Positive kernels for the spin-1 chain with Heisenberg couplings 3/(4r² − 1), short-range Ising bonds and single-ion anisotropy

Each site n ∈ ℤ has a spin Sₙ of length 1 (ħ = 1), and

H = Σₙ Σᵣ J(r) Sₙ·Sₙ₊ᵣ + Σₙ [−0.5 [SᶻₙSᶻₙ₊₁ + (Sᶻₙ)²]],

with J(r) = 3/(4r² − 1) for every r ≥ 1. Bound the ground-state energy per site, e, with no cut-off on the range.

Bounds are rounded outwards (lower ones down, upper ones up), and each term of a lower bound, such as the self-energy, is rounded down. Gaps and percentages come from the printed numbers.

For a block of ℓ adjacent spins with total spin T, let Q(ℓ) = T² ≥ 0. Summed over positions, it holds each pair at distance r < ℓ with weight 2(ℓ − r), and each Sₙ² with weight ℓ. Since J = 1, 1/5, 3/35, 1/21, 1/33, 3/143, … is convex, the numbers a(ℓ) = [J(ℓ − 1) − 2J(ℓ) + J(ℓ + 1)]/2 are positive: a(4) = 4/385, a(5) = 4/1001, a(6) = 4/2145, a(7) ≈ 0.000987, …. Per site, the sum of a(ℓ)Q(ℓ) over ℓ ≥ 4 is ½G(0) Sₙ² + Σᵣ G(r) Sₙ·Sₙ₊ᵣ, where G equals J for r ≥ 3 and continues inwards along a straight line, G(2) = 13/105, G(1) = 17/105 and G(0) = 1/5. G is called a positive kernel because this operator is nonnegative.

Taking that operator out of H leaves J − G = 88/105 at r = 1 and 8/105 at r = 2, the short-range terms, and the self-energy −(1/10) Sₙ² = −1/5. Apart from that constant, this is the sum of the translates of

K = (44/105) (S₁·S₂ + S₂·S₃) + (8/105) S₁·S₃ − (1/4) (Sᶻ₁Sᶻ₂ + Sᶻ₂Sᶻ₃) − (1/6) [(Sᶻ₁)² + (Sᶻ₂)² + (Sᶻ₃)²],

and so at least K's lowest level per site. The sectors of K begin at −1.2866 for total Sᶻ = 0 (7 states), −1.277 for ±1 (6), −0.771 for ±2 (3) and −3/35 ≈ −0.086 for ±3 (1). So e ≥ −1.2866 − 0.2 = −1.4866.

A matrix-product state of bond dimension 24, with blocks of over 49 spins bounded piecewise by Cauchy–Schwarz, gives e ≤ −1.400. It has ⟨Q(4)⟩ = 1.49, ⟨Q(5)⟩ = 1.84, ⟨Q(6)⟩ = 1.63, ⟨Q(7)⟩ = 1.85 and ⟨Q(12)⟩ = 1.88. Its Σ a(ℓ)⟨Q(ℓ)⟩ over 4 ≤ ℓ ≤ 49 is 0.031, which is 36% of the gap from −1.400 down to −1.4866.

Using only blocks with ℓ ≥ 6 gives G(0), …, G(4) ≈ 0.07692, 0.0676, 0.0583, 0.04895, 0.0396, so J − G ≈ 0.9324, 0.1417, 0.0368, 0.0080. Sharing each remaining term unevenly among its copies on five spins gives

K = 0.12 S₁·S₂ + 0.34 S₂·S₃ + 0.3524 S₃·S₄ + 0.12 S₄·S₅ + 0.02 S₁·S₃ + 0.1017 S₂·S₄ + 0.02 S₃·S₅ + 0.02 S₁·S₄ + 0.0168 S₂·S₅ + 0.008 S₁·S₅ − 0.06 Sᶻ₁Sᶻ₂ − 0.18 Sᶻ₂Sᶻ₃ − 0.2 Sᶻ₃Sᶻ₄ − 0.06 Sᶻ₄Sᶻ₅ − 0.06 (Sᶻ₁)² − 0.1 (Sᶻ₂)² − 0.18 (Sᶻ₃)² − 0.1 (Sᶻ₄)² − 0.06 (Sᶻ₅)².

The lowest sectors of K begin at −1.3547 for total Sᶻ = 0, −1.352 for ±1, −1.237 for ±2 and −1.044 for ±3. So e ≥ −1.3547 − 0.0770 (self-energy) − 0.0002 (rounding of the couplings) = −1.4319.

Below, couplings that fit in a cluster are bounded by minimizing over density matrices with equal left and right marginals. The longer ones are each set to their least value, −2 J(r), or absorbed in a kernel that equals J at those distances. It is the straight line, or an optimized one that may hold any squares of weighted sums of 25 adjacent spins. A gap is the distance to −1.400 as a fraction of that bound's depth below the infinite-temperature energy of −1/3.

spins | ΣJ beyond the cluster | bond by bond | gap | straight line | gap | optimized | gap | its time
3 | 0.30 | −2.004 | 57% | −1.483 | 7.8% | −1.470 | 6.6% | 0.07 s
4 | 0.21 | −1.953 | 52% | −1.478 | 7.3% | −1.465 | 6.1% | 0.1 s
5 | 0.17 | −1.741 | 32% | −1.430 | 2.8% | −1.425 | 2.3% | 0.5 s

Altogether −1.425 ≤ e ≤ −1.400. The lower bound comes from the table's optimized entry for five spins, by a separate certificate that is not printed. On five spins the optimized kernel leaves a gap of 0.025, 14 times smaller than the 0.341 from bounding far bonds one by one. The kernels there, and the uncertified means of Sₙ·Sₙ₊ᵣ, are:

r | J | straight-line G | optimized G | mean with the optimized G | in the trial state
0 | – | 0.077 | 0.071 | – | –
1 | 1.0 | 0.068 | 0.066 | −1.417 | −1.388
2 | 0.20 | 0.058 | 0.059 | 0.835 | 0.710
3 | 0.086 | 0.049 | 0.050 | −0.779 | −0.509
4 | 0.048 | 0.040 | 0.040 | 0.783 | 0.362